A Coulomb centre in an anisotropic trap

(a) A particle in three dimensions has H = p₁² + (4/9)p₂² + (9/4)p₃² − 2/r + y²/16 + z², with ħ = 1 and momenta p₁, p₂, p₃ along x, y, z. Enclose its lowest energy E₀.
(b) As in (a), with H = p₁² + (4/9)p₂² + (9/4)p₃² − 2/r + y²/4 + z².
(c) As in (a), with H = p₁² + (4/9)p₂² + (9/4)p₃² − 2/r + y² + z².

Bounds are rounded outwards (lower ones down, upper ones up). Gaps and percentages come from the rounded numbers as printed.

(a) Split the coefficient of pᵢ² as sᵢ² + tᵢ². Expanding Σ‖(sᵢ∂ᵢ + κxᵢ/r)ψ‖² ≥ 0 gives Σsᵢ²pᵢ² ≥ (κ/r)Σsᵢ(1 − xᵢ²/r²) − κ², and the last sum is at least that of the two smallest sᵢ, so κ can be set to cancel the Coulomb term. The rest of each kinetic term goes to the trap, as t²p² + w²x² ≥ tw.

All of the kinetic energy: s = (1, 2/3, 3/2) needs κ = 2/(2/3 + 1) = 6/5, so E₀ ≥ −36/25 = −1.44.

One share for all axes: s = (12/13, 8/13, 18/13) leaves t = (5/13, 10/39, 15/26), and needs κ = 2/(8/13 + 12/13) = 13/10, so E₀ ≥ −169/100 + 5/78 + 15/26 = −4091/3900 > −1.05.

A share for each axis: s = (1, 2/3, 9/10) leaves t = (0, 0, 6/5), and needs κ = 2/(2/3 + 9/10) = 60/47, so E₀ ≥ −3600/2209 + 6/5 = −4746/11045 > −0.43.

A radial state sees the averages over the axes, (133/108)(−∇² + V) with V = 153r²/532 − 216/(133r); call the bracket's lowest level ε. Take ψ = (1 + 7r/5)φ with φ = e^(−9r/5), so that ψ′/φ = −63r/25 − 2/5. Averaging over the normalized φ², ⟨rⁿ⁺¹⟩/⟨rⁿ⟩ = 5(n + 3)/18, so ⟨1/r⟩ = 9/5, ⟨r⟩ = 5/6, ⟨r²⟩ = 25/27, ⟨r³⟩ = 625/486 and ⟨r⁴⟩ = 3125/1458. Then
  norm = ⟨49r²/25 + 14r/5 + 1⟩ = 49/27 + 7/3 + 1 = 139/27
  kinetic = ⟨3969r²/625 + 252r/125 + 4/25⟩ = 147/25 + 42/25 + 4/25 = 193/25
  potential = ⟨1071r⁴/1900 + 153r³/190 + 153r²/532 − 1512r/475 − 432/95 − 216/(133r)⟩ = 14875/12312 + 2125/2052 + 425/1596 − 252/95 − 432/95 − 1944/665 = −24667/3240
and ε ≤ (193/25 − 24667/3240)/(139/27) = 1729/83400 < 0.03. Hence, from the unrounded value, E₀ ≤ (133/108)ε ≤ 229957/9007200 < 0.03.

So −0.43 ≤ E₀ ≤ 0.03, a gap of 25% of the kinetic energy (1.86). Numerically (uncertified) E₀ ≈ −0.080. On the same scale the lower bounds −1.44, −1.05 and −0.43 miss it by 73%, 52% and 19%, and the upper by 5.9%.

(b) All of the kinetic energy: s = (1, 2/3, 3/2) needs κ = 2/(2/3 + 1) = 6/5, so E₀ ≥ −36/25 = −1.44.

One share for all axes: s = (12/13, 8/13, 18/13) leaves t = (5/13, 10/39, 15/26), and needs κ = 2/(8/13 + 12/13) = 13/10, so E₀ ≥ −169/100 + 5/39 + 15/26 = −3841/3900 > −0.99.

A share for each axis: s = (1, 16/25, 9/10) leaves t = (0, 14/75, 6/5), and needs κ = 2/(16/25 + 9/10) = 100/77, so E₀ ≥ −10000/5929 + 7/75 + 6/5 > −0.40.

A radial state sees the averages over the axes, (133/108)(−∇² + V) with V = 45r²/133 − 216/(133r); call the bracket's lowest level ε. Take ψ = (1 + 7r/4)φ with φ = e^(−15r/8), so that ψ′/φ = −105r/32 − 1/8. Averaging over the normalized φ², ⟨rⁿ⁺¹⟩/⟨rⁿ⟩ = 4(n + 3)/15, so ⟨1/r⟩ = 15/8, ⟨r⟩ = 4/5, ⟨r²⟩ = 64/75, ⟨r³⟩ = 256/225 and ⟨r⁴⟩ = 2048/1125. Then
  norm = ⟨49r²/16 + 7r/2 + 1⟩ = 196/75 + 14/5 + 1 = 481/75
  kinetic = ⟨11025r²/1024 + 105r/128 + 1/64⟩ = 147/16 + 21/32 + 1/64 = 631/64
  potential = ⟨315r⁴/304 + 45r³/38 + 45r²/133 − 189r/38 − 108/19 − 216/(133r)⟩ = 896/475 + 128/95 + 192/665 − 378/95 − 108/19 − 405/133 = −30543/3325
and ε ≤ (631/64 − 30543/3325)/(481/75) < 0.11. Hence, from the unrounded value, E₀ ≤ (133/108)ε ≤ 143323/1108224 < 0.13.

So −0.40 ≤ E₀ ≤ 0.13, a gap of 27% of the kinetic energy (1.93). Numerically (uncertified) E₀ ≈ −0.020. On the same scale the lower bounds −1.44, −0.99 and −0.40 miss it by 74%, 50% and 20%, and the upper by 7.8%.

(c) All of the kinetic energy: s = (1, 2/3, 3/2) needs κ = 2/(2/3 + 1) = 6/5, so E₀ ≥ −36/25 = −1.44.

One share for all axes: s = (12/13, 8/13, 18/13) leaves t = (5/13, 10/39, 15/26), and needs κ = 2/(8/13 + 12/13) = 13/10, so E₀ ≥ −169/100 + 10/39 + 15/26 = −257/300 > −0.86.

A share for each axis: s = (1, 8/13, 9/10) leaves t = (0, 10/39, 6/5), and needs κ = 2/(8/13 + 9/10) = 260/197, so E₀ ≥ −67600/38809 + 10/39 + 6/5 > −0.29.

A radial state sees the averages over the axes, (133/108)(−∇² + V) with V = 72r²/133 − 216/(133r); call the bracket's lowest level ε. Take ψ = (1 + 2r)φ with φ = e^(−2r), so that ψ′/φ = −4r. Averaging over the normalized φ², ⟨rⁿ⁺¹⟩/⟨rⁿ⟩ = (n + 3)/4, so ⟨1/r⟩ = 2, ⟨r⟩ = 3/4, ⟨r²⟩ = 3/4, ⟨r³⟩ = 15/16 and ⟨r⁴⟩ = 45/32. Then
  norm = ⟨4r² + 4r + 1⟩ = 3 + 3 + 1 = 7
  kinetic = ⟨16r²⟩ = 12
  potential = ⟨288r⁴/133 + 288r³/133 + 72r²/133 − 864r/133 − 864/133 − 216/(133r)⟩ = 405/133 + 270/133 + 54/133 − 648/133 − 864/133 − 432/133 = −1215/133
and ε ≤ (12 − 1215/133)/7 = 381/931 < 0.41. Hence, from the unrounded value, E₀ ≤ (133/108)ε ≤ 127/252 < 0.51.

So −0.29 ≤ E₀ ≤ 0.51, a gap of 38% of the kinetic energy (2.13). Numerically (uncertified) E₀ ≈ 0.163. On the same scale the lower bounds −1.44, −0.86 and −0.29 miss it by 75%, 48% and 21%, and the upper by 16%.